The transverse-field Ising model on a ring of 16 with third-neighbour bonds, at Γ = 4

With Pauli matrices on 16 sites, H = C − Γ Σ Xᵢ and C = Σ J ZᵢZⱼ over 32 bonds:
J = 1 on the path 1–2–…–16, 1–4, 1–14, 1–16, 2–5, 2–15, 3–6, 3–16, 4–7, 5–8, 6–9, 7–10, 8–11, 9–12, 10–13, 11–14, 12–15, 13–16
Bound the lowest energy E₀.

Bounds are rounded outwards (lower ones down, upper ones up), and the values g(b) are rounded down before they are summed. Errors come from the printed bounds.

C is least, −32, in 2 configurations, such as {1,3,5,7,9,11,13,15} down. So −32 − 16×4 = −96 ≤ E₀ ≤ −64, the energy with every X = 1. Give each site half of its bonds' energy, of size at most ½Σ|J|. Xᵢ anticommutes with that, so E₀ ≥ −16×√(4² + 2²) ≥ −71.555.

No off-diagonal element is positive, so E₀ ≥ min Hψ/ψ over configurations, for any ψ > 0 (Barta). Take ψ = r^(C/2) with r = 0.8867. If flipping site i raises C by 2bᵢ, then Hψ/ψ = Σ g(bᵢ) with g(b) = −b/2 − 4×0.8867ᵇ, which is at least −4.473 at b = 4, −4.145 at 2, −4 at 0, −4.088 at −2, −4.471 at −4. The worst configuration at each value of C:
C | configurations | down spins of the worst | Hψ/ψ
−32 | 2 | {1,3,5,7,9,11,13,15} | 16g(4) ≥ −71.568
−24 | 32 | {1,3,5,7,9,11,13} | 11g(4) + 4g(2) + g(−4) ≥ −70.254
−20 | 64 | {1,2,3,5,7,9,11,13} | 8g(4) + 6g(2) + 2g(−2) ≥ −68.83
−16 | 544 | {1,3,5,7,9,11} | 9g(4) + 2g(2) + 3g(0) + 2g(−4) ≥ −69.489
−12 | 1792 | {1,2,3,5,7,9,11} | 6g(4) + 4g(2) + 3g(0) + 2g(−2) + g(−4) ≥ −68.065
−8 | 5952 | {1,3,5,7,9} | 7g(4) + 2g(2) + 2g(0) + 2g(−2) + 3g(−4) ≥ −69.19
−4 | 14,016 | {1,2,3,5,7,9} | 4g(4) + 4g(2) + 2g(0) + 4g(−2) + 2g(−4) ≥ −67.766
0 | 20,732 | {1,3,5,7} | 5g(4) + 2g(2) + 2g(0) + 2g(−2) + 5g(−4) ≥ −69.186
4 | 14,016 | {1,2,3,5,7} | 2g(4) + 4g(2) + 2g(0) + 4g(−2) + 4g(−4) ≥ −67.762
8 | 5952 | {1,3,5} | 3g(4) + 2g(2) + 2g(0) + 2g(−2) + 7g(−4) ≥ −69.182
12 | 1792 | {1,3,6} | g(4) + 2g(2) + 3g(0) + 4g(−2) + 6g(−4) ≥ −67.941
16 | 544 | {1,3} | 2g(4) + 3g(0) + 2g(−2) + 9g(−4) ≥ −69.361
20 | 64 | {1,2} | 2g(2) + 6g(−2) + 8g(−4) ≥ −68.586
24 | 32 | {1} | g(4) + 4g(−2) + 11g(−4) ≥ −70.006
32 | 2 | {} | 16g(−4) ≥ −71.536
So Barta's bound is E₀ ≥ −71.568.

The eigenvector certifies −66.25458 ≤ E₀ ≤ −66.25457. It has mean X ≈ 0.95, and weight ≈ 0.0037 on the 2 minima of C. Optimized Barta and Rayleigh bounds, with sizes counted after symmetry, and errors from that upper end relative to the 2.25457 that it gains below −64:
  log ψ ∝ C (1 parameter): −71.555 (235%) and −66.167 (3.9%)
  a weight per bond (2 parameters): −71.555 (235%) and −66.167 (3.9%)
  + ZᵢZⱼ at distance 2 (5 parameters): −67.122 (38%) and −66.2472 (0.33%)
  + all ZᵢZⱼ (8 parameters, 0.1 s): −66.553 (13%) and −66.25378 (0.035%)
  + any function of each bᵢ (10 parameters, 0.1 s): −66.396 (6.3%) and −66.25429 (0.012%)
Minimizing ⟨H⟩ subject only to ⟨O†O⟩ ≥ 0 needs no enumeration. It gives −66.357 (4.5%; 25 moments) with O spanned by 1 and single Paulis, −66.357 (4.5%; 58 moments) with bond ZZ too and −66.2604 (0.26%; 414 moments, 1 s) with all bond strings.

The two simple lower bounds at other fields, each retuned:
Γ | anticommutation ≥ | r | Barta ≥ | E₀ ≤
0.25 | −32.25 | 0.5 | −32.26 | −32.12
1 | −35.78 | 0.6971 | −35.78 | −34.01
3 | −57.69 | 0.8553 | −57.70 | −51.48
10 | −163.17 | 0.9516 | −163.21 | −160.81